Local energies of the spin-1 Ising J₁–J₂ chain with single-ion anisotropy and a field along x

Each site n ∈ ℤ has a spin Sₙ of length 1 (ħ = 1), and

H = Σₙ [SᶻₙSᶻₙ₊₁ + 2 SᶻₙSᶻₙ₊₂ + (Sᶻₙ)² − 1.5 Sˣₙ].

Bound the ground-state energy per site, e, by Barta's inequality with Jastrow functions.

Bounds are rounded outwards (lower ones down, upper ones and ⟨H⟩ up). Gaps come from the printed bounds.

No off-diagonal element in the z basis is positive. The ground state is then nonnegative, so for any ψ > 0, e is an average of the local energy Hψ/ψ per site over configurations, and at least its minimum. For spins of length s and z component m, put ψ = φ Π √binomial(2s, s + m). A step from m to m ± 1 then contributes s ∓ m in place of a square root. In patterns, +, 0 and − are m = 1, 0 and −1.

For φ = 1 the local energy is 2.5 on the repeated pattern +, −1.5 on 0, 0 on +0, 0.5 on +−, −11/6 on +0−, −2.5 on ++−− and −2 on +0−0, and a search of all patterns finds nothing lower than −2.5.

For φ = Πₙ u^((Sᶻₙ)²), lowering Sᶻₙ multiplies φ by u^(−2Sᶻₙ + 1) (with the values before the move).

pattern | local energy | at u = 7/5
+ | 4 − 1.5u⁻¹ | 2.9286
0 | −1.5u | −2.1000
+0 | 1.5 − 0.75(u⁻¹ + u) | −0.0857
+− | 2 − 1.5u⁻¹ | 0.9286
++−− | −1 − 1.5u⁻¹ | −2.0714
+0−0 | −0.5 − 0.75(u⁻¹ + u) | −2.0857

Each piece of the local energy depends on at most three consecutive spins, so a configuration is a path through overlapping words, and the lowest is a cycle. The table shows a few, including the lowest from a search of them all, the pattern 0, so e ≥ −2.1.

For φ = Πₙ u^(SᶻₙSᶻₙ₊₁) v^(SᶻₙSᶻₙ₊₂), lowering Sᶻₙ multiplies φ by u^(−Sᶻₙ₋₁ − Sᶻₙ₊₁) v^(−Sᶻₙ₋₂ − Sᶻₙ₊₂).

pattern | local energy | at u = 7/8, v = 3/5
+ | 4 − 1.5u⁻²v⁻² | −1.4422
0 | −1.5 | −1.5000
+0 | 1.5 − 0.375(u⁻² + u²) − 0.75v⁻² | −1.3602
+− | 2 − 1.5u²v⁻² | −1.1901
++−− | −1 − 1.5v² | −1.5400
+00− | 0.25 − 0.375(u⁻¹v² + uv⁻²) − 0.75u | −1.4720
+0−0 | −1.25 − 0.75v² | −1.5200
++−0+0− | −4/7 − (3/14)(v⁻¹ + v²) − (9/14)v − (3/7)uv² | −1.5264

With words of five spins, the search finds no cycle below the pattern ++−−, so e ≥ −1.54.

A matrix-product state of bond dimension 32 gives e ≤ −1.399. Each row below optimizes one factor for every product of z components of its type and of even degree. The factors printed above were simplified, so a row of the same type can do better. A gap is the distance to −1.399 as a fraction of that bound's depth below the infinite-temperature energy of 2/3.

products | factors | e ≥ | gap | some lowest patterns | ⟨H⟩ in ψ | time
one site | 1 | −2.082 | 33% | 0, ++−− | −0.764 | 0.01 s
pairs, distance ≤ 1 | 2 | −2.082 | 33% | 0, ++−− | −0.764 | 0.01 s
pairs, distance ≤ 2 | 3 | −1.520 | 5.9% | +, 0, +00− | −1.313 | 0.04 s
pairs, distance ≤ 3 | 4 | −1.516 | 5.7% | +, 0, ++−− | −1.316 | 0.02 s
pairs, distance ≤ 4 | 5 | −1.467 | 3.3% | +, ++−0+0−0+−−, ++−−+0−0+0− | not computed | 0.2 s
degree ≤ 4, distance ≤ 2 | 8 | −1.509 | 5.3% | 0, +−, +++0 | −1.317 | 0.04 s
degree ≤ 4, distance ≤ 3 | 17 | −1.504 | 5.1% | 0, +−, +++− | −1.314 | 0.07 s

So local energies and that state give −1.467 ≤ e ≤ −1.399. The lower bound comes from the optimized factors of the row “pairs, distance ≤ 4”, by a separate certificate that is not printed. For comparison, locally translation-invariant density matrices on four spins give e ≥ −1.504 (0.1 s), a gap of 0.105, which is 1.5 times wider than the 0.068 of local energies.